Delsarte–Yudin bounds for 52 axes on ℝP² with the Gaussian core exp(−30r²)

N = 52 undirected axes in ℝ³ act as classical particles. Two at an angle θ have the distance r = sin θ. The energy E sums exp(−30r²) over all 1326 pairs, and E₀ is its minimum.

Bounds are rounded outwards (lower ones down, upper ones up). Gaps come from the printed bounds.

With t = cos²θ, a pair has f(t) = exp(30t − 30). The zonal polynomials of ℝP² are P₁ = (3t − 1)/2, P₂ = (35t² − 30t + 3)/8, P₃ = (231t³ − 315t² + 105t − 5)/16, P₄ = (6435t⁴ − 12012t³ + 6930t² − 1260t + 35)/128, P₅ = (46189t⁵ − 109395t⁴ + 90090t³ − 30030t² + 3465t − 63)/256, … By the addition theorem, each structure factor S_k = 1 + (1/26) Σ_pairs P_k(t) is a sum of squares. For h = Σ c_k P_k,
E = 1352 c₀ − 26 h(1) + Σ_pairs (f − h) + 26 Σ_(k≥1) c_k S_k,
so E₀ ≥ 1352 c₀ − 26 h(1) if h ≤ f and c₁, c₂, … ≥ 0.

Where should h touch f? The uniform moments are ⟨t^j⟩ = 1/3, 1/5, 1/7, 1/9, 1/11, 1/13, 1/15, 1/17, 1/19, … If S₁ to S_m vanished, a particle's 51 partners would have Σ t^j = 52⟨t^j⟩ − 1 = 49/3, 47/5, 45/7, 43/9, 41/11, 3, 37/15, 35/17, 33/19, … up to j = m. Rule m, the Gauss or Radau quadrature for these sums, puts w partners at each root t of a polynomial. As f's derivatives are nonnegative, its Hermite interpolant there is an h ≤ f. Each has c_k ≥ 0, and proves E₀ ≥ 26 Σ w f. The last column is the rule's own 1 + Σ w P_(m+1)(t), which no real configuration can make negative. All entries are calculated from the unrounded t and w.
m | polynomial | t (w) | f(t) | lower bound | S_(m+1)
1 | 153t − 49 | 0.320 (51) | 1.393×10⁻⁹ | 1×10⁻⁶ | −18
2 | t(245t − 141) | 0 (22.62), 0.576 (28.38) | 9.358×10⁻¹⁴, 2.947×10⁻⁶ | 0.002 | −15
3 | 805t² − 660t + 63 | 0.110 (33.13), 0.710 (17.87) | 2.559×10⁻¹², 0.0001645 | 0.07 | −12
4 | t(1323t² − 1400t + 285) | 0 (14.4), 0.275 (24.26), 0.783 (12.33) | 9.358×10⁻¹⁴, 3.590×10⁻¹⁰, 0.001494 | 0.47 | −10
5 | 8547t³ − 11025t² + 3465t − 155 | 0.053 (23.58), 0.411 (18.25), 0.825 (9.17) | 4.650×10⁻¹³, 2.126×10⁻⁸, 0.005305 | 1.26 | −8.2
6 | t(13299t³ − 20097t² + 8505t − 875) | 0 (10.43), 0.152 (19.09), 0.510 (14.15), 0.850 (7.32) | 9.358×10⁻¹⁴, 8.933×10⁻¹², 4.087×10⁻⁷, 0.01096 | 2.085 | −6.1
7 | 19305t⁴ − 33033t³ + 17325t² − 2835t + 70 | 0.030 (17.77), 0.246 (15.51), 0.573 (11.41), 0.862 (6.32) | 2.289×10⁻¹³, 1.502×10⁻¹⁰, 2.762×10⁻⁶, 0.01588 | 2.610 | −3.2
8 | t(24310t⁴ − 45045t³ + 27027t² − 5775t + 315) | 0 (7.51), 0.082 (14.54), 0.305 (12.93), 0.601 (10.03), 0.866 (5.98) | 9.358×10⁻¹⁴, 1.087×10⁻¹², 8.770×10⁻¹⁰, 6.253×10⁻⁶, 0.01783 | 2.774 | 2.0
At m = 9, the rule has a root outside (0, 1). Rule 8 has S₁₀ = 10, S₁₁ = −5.3, S₁₂ = 0.61, S₁₃ = 0.24, S₁₄ = 0.58.

For an explicit h of degree 4, round the nodes to 0, 0.3, 0.3, 0.8, 0.8 (doubled where h is tangent). Calculated unrounded and shown to 5 decimals (or to one digit where that would give 0), f's divided differences are
order 0: 9×10⁻¹⁴, 8×10⁻¹⁰, 8×10⁻¹⁰, 0.00248, 0.00248
order 1: 3×10⁻⁹, 2×10⁻⁸, 0.00496, 0.07436
order 2: 7×10⁻⁸, 0.00991, 0.13881
order 3: 0.01239, 0.25779
order 4: 0.30675
h = 9×10⁻¹⁴ + (3×10⁻⁹)t + (7×10⁻⁸)t(t − 0.3) + 0.01239t(t − 0.3)² + 0.30675t(t − 0.3)²(t − 0.8)
= 9×10⁻¹⁴ − 0.02097t + 0.16741t² − 0.41705t³ + 0.30675t⁴
= 0.001 + 0.00702 P₁ + 0.01124 P₂ + 0.01077 P₃ + 0.0061 P₄.
Here f − h = t(t − 0.3)²(t − 0.8)² f⁽⁵⁾(ξ)/120 ≥ 0, h(1) = 0.03613 and E₀ ≥ 0.4.

Rule 8 violates S₁₁ ≥ 0. Linear programs go further, with h ≤ f proved in interval arithmetic.
degree | k > 8 held at S_k ≈ 0 | nearest shells t (w) with w ≥ 0.01, uncertified | lower bound | next S_k ≤ −0.002 (k ≤ 26) | seconds
11 | 11 | 0.319 (12.02), 0.604 (9.79), 0.866 (5.95) | 2.787 | S₁₂ = −5.1 | 0.05
12 | 11, 12 | 0.358 (8.81), 0.611 (9.28), 0.867 (5.9) | 2.806 | S₁₃ = −4.6 | 0.04
13 | 11, 12, 13 | 0.441 (5.12), 0.622 (8.21), 0.867 (5.84) | 2.826 | S₁₄ = −3.8 | 0.04
14 | 11, 12, 13, 14 | 0.511 (5.25), 0.639 (6.36), 0.868 (5.78) | 2.842 | S₁₅ = −2.4 | 0.05
26 | 11, 12, 13, 14, 15, 18, 21, 22, 23, 24 | 0.547 (6.25), 0.656 (4.62), 0.868 (5.74) | 2.850 | – | 0.1

The best of 1000 numerical descents has, numerically, the point group Oh and 5 kinds of site (12 + 12 + 12 + 12 + 4), with t from 0 to 0.884. Its verified energy gives 2.850 ≤ E₀ ≤ 2.968. Relative to the upper bound, the gap is 100% at degree 1, 100% at 2, 98% at 3, 84% at 4, 58% at 5, 30% at 6, 12% at 7, 6.5% at 8, 6.1% at 11, 5.5% at 12, 4.8% at 13, 4.2% at 14 and 4.0% at 26.

Of the remaining gap of 0.118, Σ (f − h) supplies 60.8% (all shares are uncertified, and from unrounded values). Here the trial's pairs are assigned to the relaxed optimum's nearest shell in t, for the first 7 of 10:
r | partners, relaxed | partners, trial | share of gap
0.363 | 5.74 | 6 | 57.4%
0.587 | 4.62 | 3.92 | 2.1%
0.673 | 6.25 | 7.38 | 1.2%
0.819 | 7.97 | 6.69 | 0.1%
0.889 | 6.26 | 6.46 | under 0.1%
0.926 | 1.44 | 2.77 | under 0.1%
0.962 | 8.30 | 5.54 | under 0.1%
The S_k supply 39.2%, with 5.1% from those that the next table leaves out. Forbidding P_k at degree 26 adds the last column to the relative gap. A 0 means zero within the solvers' tolerance.
k | c_k | relaxed S_k | trial S_k | share of gap | loss
1 | 0.0378 | 0 | 0 | 0% | 96%
2 | 0.0577 | 0 | 0.0026 | 3.3% | 96%
6 | 0.0254 | 0 | 0.0066 | 3.7% | 44%
7 | 0.0115 | 0 | 0.011 | 2.8% | 23%
8 | 0.00314 | 0 | 0.069 | 4.8% | 6.5%
9 | 0 | 3.9 | 4.5 | 0% | 0
10 | 0 | 4.2 | 2.9 | 0% | 0
11 | 0.000897 | 0 | 0.30 | 6.0% | 1.6%
12 | 0.00136 | 0 | 0.27 | 8.1% | 1.3%
14 | 0.000603 | 0 | 0.40 | 5.4% | 0.66%

No slack term can exceed the gap, so a ground state has every r ≥ 0.21 (by interval bounds on the last f − h; the trial's least is 0.340) and S₁ ≤ 0.118/(26c₁) ≤ 0.13.